Intermediate Hamiltonians for a spiked oscillator in two dimensions

In the continuum in two dimensions, H = −∇² + V(r) (ħ = 1, mass ½), with V(r) = r² + 100/r⁶. Bound the lowest level E with m = 0 and with |m| = 1, by splitting off a solvable harmonic Hamiltonian H₀ and projecting the rest on N functions. Errors, in brackets, are relative to the kinetic energy.

Bounds are rounded outwards (lower ones down, upper ones up). Errors come from the printed numbers.

Write H = H₀ + W with W > 0. By Cauchy–Schwarz, W ≥ Σ|i⟩(B⁻¹)ᵢⱼ⟨j| for any N functions, where Bᵢⱼ = ⟨i|1/W|j⟩. Bazley takes H₀'s lowest eigenstates, so the levels are bounded below by those of an N×N matrix, but capped at the first level of H₀ that is left out. Ritz's upper bound uses ⟨i|W|j⟩ in place of B⁻¹. Integrals and eigenvalues are enclosed in interval arithmetic, and errors are measured from the middle of a validated node count's interval. The tables give that matrix's lowest eigenvalue, the cap, and the resulting bounds.

For m = 0, 8.3617 < E < 8.3618, with a kinetic energy near 1.40, and the next level is between 13.3716 and 13.3717, with a kinetic energy near 3.71. The base potential r² leaves W = 100/r⁶. H₀'s levels begin 2, 6 and 10, and its first two reduced radial functions are √r e^(−r²/2) and (1 − r²)√r e^(−r²/2). In the first, ⟨1/W⟩ = 3/50 = 0.06, whose inverse 16.6667 replaces a ⟨W⟩ that diverges. For N = 2, with normalized functions, B ≈ [[0.0600000, −0.180000], [−0.180000, 0.780000]] and B⁻¹ ≈ [[54.1667, 12.5000], [12.5000, 4.16667]].
N | matrix's lowest | cap | lower | Ritz | lower, next level
1 | 18.67 | 6 | 6.00 (169%) | infinite | 6.00 (199%)
2 | 6.989 | 10 | 6.98 (99%) | not tried | 10.00 (91%)
3 | 8.039 | 14 | 8.03 (24%) | not tried | 11.01 (64%)
4 | 8.2947 | 18 | 8.294 (4.8%) | not tried | 13.01 (9.7%)
6 | 8.3130 | 26 | 8.313 (3.5%) | not tried | 13.20 (4.6%)
The cap sets the lower bound on E at N = 1.

Lowering the base to r² − 6 makes W more nearly constant, but lowers the caps. In its lowest state, ⟨1/W⟩ ≈ 0.01987736, whose inverse 50.3085 replaces a ⟨W⟩ that diverges. For N = 2, with normalized functions, B ≈ [[0.01987736, −0.03228190], [−0.03228190, 0.08535182]] and B⁻¹ ≈ [[130.418, 49.3269], [49.3269, 30.3727]].
N | matrix's lowest | cap | lower | Ritz | lower, next level
1 | 46.31 | 0 | 0.00 (597%) | infinite | 0.0 (360%)
2 | 9.553 | 4 | 4.00 (312%) | not tried | 4.00 (253%)
3 | 8.3421 | 8 | 8.00 (26%) | not tried | 8.00 (145%)
4 | 8.3417 | 12 | 8.341 (1.5%) | not tried | 12.00 (37%)
6 | 8.3476 | 20 | 8.347 (1.1%) | not tried | 13.329 (1.1%)
The cap sets the lower bound on E at N = 1, 2 and 3.
The lowered base gives the better lower bound on E at N = 4 and 6.

For |m| = 1, 8.56737 < E < 8.56738, with a kinetic energy near 1.59, and the next level is between 13.5439 and 13.5440, with a kinetic energy near 3.87. With the base r², H₀'s levels begin 4, 8 and 12, and its first two reduced radial functions are r^(3/2) e^(−r²/2) and (1 − r²/2)r^(3/2) e^(−r²/2). In the first, ⟨1/W⟩ = 6/25 = 0.24, whose inverse 4.16667 replaces a ⟨W⟩ that diverges. For N = 2, with normalized functions, B ≈ [[0.240000, −0.509117], [−0.509117, 1.68000]] and B⁻¹ ≈ [[11.6667, 3.53554], [3.53554, 1.66667]].
N | matrix's lowest | cap | lower | Ritz | lower, next level
1 | 8.167 | 8 | 8.00 (36%) | infinite | 8.00 (143%)
2 | 8.0299 | 12 | 8.02 (34%) | not tried | 12.00 (40%)
3 | 8.204 | 16 | 8.20 (23%) | not tried | 12.22 (34%)
4 | 8.387 | 20 | 8.38 (12%) | not tried | 12.70 (22%)
6 | 8.5418 | 28 | 8.541 (1.7%) | not tried | 13.42 (3.2%)
The cap sets the lower bound on E at N = 1.

Lowering the base to r² − 6 makes W more nearly constant, but lowers the caps. In its lowest state, ⟨1/W⟩ ≈ 0.0521593, whose inverse 19.1720 replaces a ⟨W⟩ that diverges. For N = 2, with normalized functions, B ≈ [[0.05215927, −0.04629743], [−0.04629743, 0.09908788]] and B⁻¹ ≈ [[32.7574, 15.3054], [15.3054, 17.2433]].
N | matrix's lowest | cap | lower | Ritz | lower, next level
1 | 17.172 | 2 | 2.00 (413%) | infinite | 2.0 (298%)
2 | 8.6480 | 6 | 6.00 (161%) | not tried | 6.00 (195%)
3 | 8.5419 | 10 | 8.541 (1.7%) | not tried | 10.00 (92%)
4 | 8.5530 | 14 | 8.553 (0.90%) | not tried | 13.518 (0.67%)
6 | 8.56301 | 22 | 8.5630 (0.28%) | not tried | 13.530 (0.36%)
The cap sets the lower bound on E at N = 1 and 2.
The lowered base gives the better lower bound on E at N = 3, 4 and 6.